Magnetization steps of spins 1/2 on a 12-site fragment of the triangular lattice

All 12 sites have spin s = 1/2. H = Σ J Sᵢ·Sⱼ over 19 bonds:
J = 1 on the path 6–7–…–12, 1–2, 1–4, 1–5, 2–5, 3–4, 3–6, 3–7, 4–5, 4–7, 6–8, 7–9, 9–11, 10–12
Bound the lowest energy E(S) of each total spin. With M the total Sᶻ, which M are provably the ground state's in H − hM?

Bounds on E(S) are rounded outwards (lower ones down, upper ones up), and the largest ε is rounded up. Gaps, steps and percentages come from the printed numbers.

The polarized state has E(6) = 19×0.25 = 4.75. A magnon Σ uᵢS⁻ᵢ lowers this by ε if εuᵢ = Σⱼ J sⱼ(uᵢ − uⱼ). Here Σⱼ J sⱼ is 1.5 on {1,3,5,6,8,10,11}, 1 on {2,12}, 2 on {4,9} and 2.5 on {7}, which leads to ε(ε − 2)³(ε⁴ − (11/2)ε³ + (39/4)ε² − 6ε + 5/8)(ε⁴ − (15/2)ε³ + (75/4)ε² − (69/4)ε + 33/8) = 0. The largest ε is the top root of ε⁴ − (15/2)ε³ + (75/4)ε² − (69/4)ε + 33/8, just under 3.1933. Magnons are bosons whose hard cores and SᶻSᶻ repulsion (J > 0) only raise the energy, so E(6 − k) ≥ 4.75 − 3.1933k, and ε is the saturation field.

For S = 1, split H − (1/6)M into solvable pieces, whose minima add up to a lower bound. S(A) sums the spins on the sites A, and a ⊗ b → c gives the sizes of two spins and of their sum. M′ is a piece's own M:
  (2/3) S₄·S(1,3,5,7) is least at 1/2 ⊗ 2 → 3/2: (2/3)×(−3/2) = −1; likewise S₉·S(7,8,10,11)
  (1/3) S₆·S(3,8) is least at 1/2 ⊗ 1 → 1/2: (1/3)×(−1) = −1/3
  (5/12) S(1,2,5)² is least at spin 1/2: (5/12)×(3/4) = 5/16; likewise S(10,11,12)²
  (1/12) S(1,4,5)² is least at spin 1/2: (1/12)×(3/4) = 1/16; likewise S(9,10,11)²
  (1/6) S(3,4,7)² is least at spin 1/2: (1/6)×(3/4) = 1/8; likewise S(7,8,9)²
  (1/4) S(3,6,7)² is least at spin 1/2: (1/4)×(3/4) = 3/16; likewise S(6,7,8)²
  (1/6) S(1,5)·S(2,4) − (1/6)M′ is least at 1 ⊗ 1 → 0: (1/6)×(−2) − (1/6)×0 = −1/3; likewise S(9,12)·S(10,11)
  (1/6) S(3,8)·S(6,7) − (1/6)M′ is least at 1 ⊗ 1 → 0: (1/6)×(−2) − (1/6)×0 = −1/3
Bonds in several pieces get their full J: 5/6 + 1/6 = 1 on 1–2, 1–5; 2/3 + 2×1/6 = 1 on 1–4; 2/3 + 1/3 = 1 on 3–4, 4–7; 1/2 + 1/3 + 1/6 = 1 on 3–6, 3–7; 2×1/2 = 1 on 6–7 (and bonds equivalent by symmetry). The pieces' fields total 1/6 on every site. Subtract the squares' s(s+1) terms, 33/8. The sum is −2×1 − 1/3 + 2×5/16 + 2×1/16 + 2×1/8 + 2×3/16 − 2×1/3 − 1/3 − 33/8 = −73/12, so at M = S, E(S) ≥ −73/12 + (1/6)S.

A moment bound minimizes ⟨H⟩ requiring only ⟨O†O⟩ ≥ 0 for spin polynomials O of a given degree (at degree 3, scalars and vectors on connected sites), and that S² acts as S(S+1) in the moments used. From degree 2 it also uses two facts about a sector's lowest state: ⟨[H, Sᵢ·Sⱼ×Sₖ]⟩ = 0, and ⟨[O, [H, O]]⟩ ≥ 0 for O = Σ c Sᵢ·Sⱼ. At S = 1 the sizes are 26 (<0.1 s), 426 (0.5 s) and 869 (1 s) moments. Certified bounds on E(S), with the pieces retuned for each S:
S | multiplets | magnons ≥ | pieces ≥ | degree 1 ≥ | degree 2 ≥ | degree 3 ≥ | trial ≤
5 | 11 | 1.556 | 1.218 | −3.147 | 1.556 | 1.556 | 1.557
4 | 54 | −1.637 | −1.465 | −5.096 | −0.836 | −0.765 | −0.757
3 | 154 | −4.830 | −3.889 | −6.619 | −2.671 | −2.574 | −2.542
2 | 275 | −8.024 | −5.500 | −7.727 | −4.086 | −3.941 | −3.884
1 | 297 | −11.217 | −5.917 | −8.334 | −5.072 | −5.036 | −5.030
0 | 132 | −14.410 | −6.000 | −8.029 | −5.370 | −5.363 | −5.361

Relative to the spectrum's width, about 4.75 + 5.361 = 10.111, the worst gaps to the trial energies are 89% for magnons (at S = 0), 16% for pieces (at S = 2), 47% for degree 1 (at S = 5), 2.0% for degree 2 (at S = 2) and 0.56% for degree 3 (at S = 2).

M = S is lowest wherever its trial energy − hS is below the lower bound − hS′ of every other spin S′. That proves these steps below saturation:
  M = 0 between h = 0 and −5.036 + 5.361 = 0.325
  M = 1 between h = −5.03 + 5.363 = 0.333 and −3.941 + 5.03 = 1.089
  M = 2 between h = −3.884 + 5.036 = 1.152 and −2.574 + 3.884 = 1.31
  M = 3 between h = −2.542 + 3.941 = 1.399 and −0.765 + 2.542 = 1.777
  M = 4 between h = −0.757 + 2.574 = 1.817 and 1.556 + 0.757 = 2.313
  M = 5 between h = 1.557 + 0.765 = 2.322 and 4.75 − 1.557 = 3.193
The widest of these, at 5/6 of the full M, spans 27% of the saturation field.